Band minimum with Rashba spin–orbit coupling, in an oblique lattice with plane group p1

A spin-½ particle in the infinite plane has H = p² + 0.6 p₁σy − 0.6 p₂σx + V, where p₁ and p₂ are the components of −i∇ along ∇x and across it (on the side of ∇y), and

V = 0.2 C₁ − 0.2 C₂ − 0.2 C₃
C₁ = cos x
C₂ = cos y
C₃ = sin(x + y)

The coordinates are the phases bᵢ·r of the cell's reciprocal basis, so ∇² = ∂x² + 0.5∂x∂y + 1.25∂y², with energies in units of ħ²b₁²/2m. Reciprocal vectors G = (h, j) have integer entries, and |G|² = h² + 0.5hj + 1.25j². Bound its least energy E₁ over all Bloch vectors. Γ is the point k = 0.

Bounds are rounded outwards (lower ones down, upper ones up), and squared distances are rounded up. Percentages come from the printed numbers.

Term by term V ≥ −(0.2×1 + 0.2×1 + 0.2×1) = −0.6, and subdividing the cell proves V ≥ v = −0.52. First bound E₀, the least energy of p² + V, whose eigenfunction is positive and so fully symmetric.

function | t = p² | mean square
f₁ = 1 | 0 | 1
f₂ = cos x | 1 | 1/2
f₃ = cos y | 1.25 | 1/2
f₄ = sin y | 1.25 | 1/2
f₅ = cos(x − y) | 1.75 | 1/2
f₆ = cos(x + y) | 2.75 | 1/2
f₇ = sin(x + y) | 2.75 | 1/2
f₈ = cos 2x | 4 | 1/2
f₉ = sin(2x + y) | 6.25 | 1/2

C₁f₁ = f₂
C₂f₁ = f₃
C₃f₁ = f₇
Vf₁ = 0.2 f₂ − 0.2 f₃ − 0.2 f₇
C₁f₂ = (1/2) f₁ + (1/2) f₈
C₂f₂ = (1/2) f₅ + (1/2) f₆
C₃f₂ = (1/2) f₄ + (1/2) f₉
Vf₂ = 0.1 f₁ − 0.1 f₄ − 0.1 f₅ − 0.1 f₆ + 0.1 f₈ − 0.1 f₉

Orthogonal to f₁ and f₂, p² + V ≥ t + v ≥ 1 − 0.52 = 0.48. So E = −0.054 is a lower bound if the Schur complement of p² + V − E on f₁ and f₂ is nonnegative. Each other function lowers that by at most the product of its couplings over t + v − E, which leaves [[a, b], [b, c]], with
a = 0.054 − 0.02/0.784 − 0.02/2.284 ≥ 0.0197
c = 0.527 − 0.005/0.784 − 0.005/1.284 − 0.005/2.284 − 0.005/3.534 − 0.005/5.784 ≥ 0.5122
b = 0.1
As a > 0 and ac ≥ b², E₀ ≥ −0.054. From above, f₁ + u f₂ has energy (0.2 u + 0.5 u²)/(1 + 0.5 u²), and u = −0.2 gives E₀ ≤ −0.019. More functions give −0.0431 ≤ E₀ ≤ −0.0430.

Without V the least energy is min [p² − 0.6 |p|] = −0.09, so E₁ ≥ −0.610. Multiplying the minimizing spinor plane wave by that eigenfunction gives E₁ ≤ E₀ − 0.09 ≤ −0.133. Completing squares, H = (p₁ + 0.3σy)² + (p₂ − 0.3σx)² − 0.18 + V. A gauge field, even a matrix one, can't bring the kinetic energy below that of the spinor's modulus, so this diamagnetic inequality gives E₁ ≥ E₀ − 0.18 ≥ −0.224. Or give a share s of p² to the spin terms and the rest to V, and add the two parts' least energies. These rows include the best of s = 0.1, 0.2, …, 0.9:

s | spin part ≥ | lattice part ≥ | E₁ ≥
0.4 | −0.225 | −0.072 | −0.297
0.6 | −0.150 | −0.105 | −0.255
0.8 | −0.113 | −0.183 | −0.296

The equal energies at ±k (time reversal) leave 1/2 of the zone, a polygon with corners (5/38, −10/19), (−5/38, 10/19), (23/38, −8/19), (15/38, 8/19) and (15/38, −11/19). Keep 82 spinor waves, and use H ≥ p² − 0.6 |p| − 0.52 on the rest, with |p| ≥ |G| − max |k|, in a Schur complement at energy 0.5, to get a lower matrix. Cut the domain into cells, and let μ be the lower matrix's least eigenvalue at k, which is at most the lowest band there. For any point c, μ − |k − c|² is concave in k, so its least value at the corners bounds the whole cell. With rounded entries, eight triangles give E₁ ≥ −0.203:

corners | μ there | c | squared distance to c | least difference
(0, 0), (−5/38, 10/19), (15/38, 8/19) | −0.061, −0.090, −0.067 | (0.11, 0.29) | 0.134, 0.100, 0.122 | −0.195
(5/38, −10/19), (0, 0), (5/19, −1/19) | −0.090, −0.061, −0.138 | (0.21, −0.25) | 0.113, 0.096, 0.057 | −0.203
(5/38, −10/19), (23/38, −8/19), (15/76, −11/38) | −0.090, −0.067, −0.142 | (0.3, −0.38) | 0.068, 0.090, 0.017 | −0.159
(5/38, −10/19), (23/38, −8/19), (15/38, −11/19) | −0.090, −0.067, −0.067 | (0.35, −0.48) | 0.056, 0.078, 0.013 | −0.146
(15/76, −11/38), (23/38, −8/19), (5/19, −1/19) | −0.142, −0.067, −0.138 | (0.32, −0.22) | 0.026, 0.104, 0.034 | −0.172
(5/19, −1/19), (0, 0), (15/38, 8/19) | −0.138, −0.061, −0.067 | (0.29, 0.14) | 0.050, 0.129, 0.125 | −0.192
(5/19, −1/19), (1/2, 0), (15/38, 8/19) | −0.138, −0.103, −0.067 | (0.31, 0.13) | 0.049, 0.045, 0.126 | −0.193
(5/19, −1/19), (23/38, −8/19), (1/2, 0) | −0.138, −0.067, −0.103 | (0.39, −0.17) | 0.026, 0.099, 0.058 | −0.166

Ritz's value at about (0.247, −0.222), found by the bisection below, gives E₁ ≤ −0.143562. The slack is the distance to the best upper bound, as a share of E₀ − E₁ ≈ 0.101. Now bisect the worst cell repeatedly, each half keeping its parent's bound if that is better. Here the corner values and distances aren't rounded.

method | E₁ ≥ | slack | time
diamagnetic | −0.224 | 80% | –
sharing, s = 0.6 | −0.255 | 110% | –
three triangles | −0.431 | 285% | 18 ms
eight triangles | −0.198 | 54% | 56 ms
30 triangles | −0.158 | 14% | 0.2 s
120 triangles | −0.143609 | 0.047% | 1.0 s
500 triangles | −0.143563 | 0.00099% | 4.9 s

So −0.143563 ≤ E₁ ≤ −0.143562. At Γ the band is at least −0.061, so the minimum isn't there. The spin terms gain between 1.11 and 1.12 times what they do without V. At other couplings:

spin–orbit terms times | E₀ − E₁ | without V | a near-best k
0.5 | [0.024, 0.025] | 0.023 | (0.10, −0.12)
1 | [0.100, 0.101] | 0.090 | (0.25, −0.22)
1.5 | [0.240, 0.241] | 0.203 | (0.43, 0.26)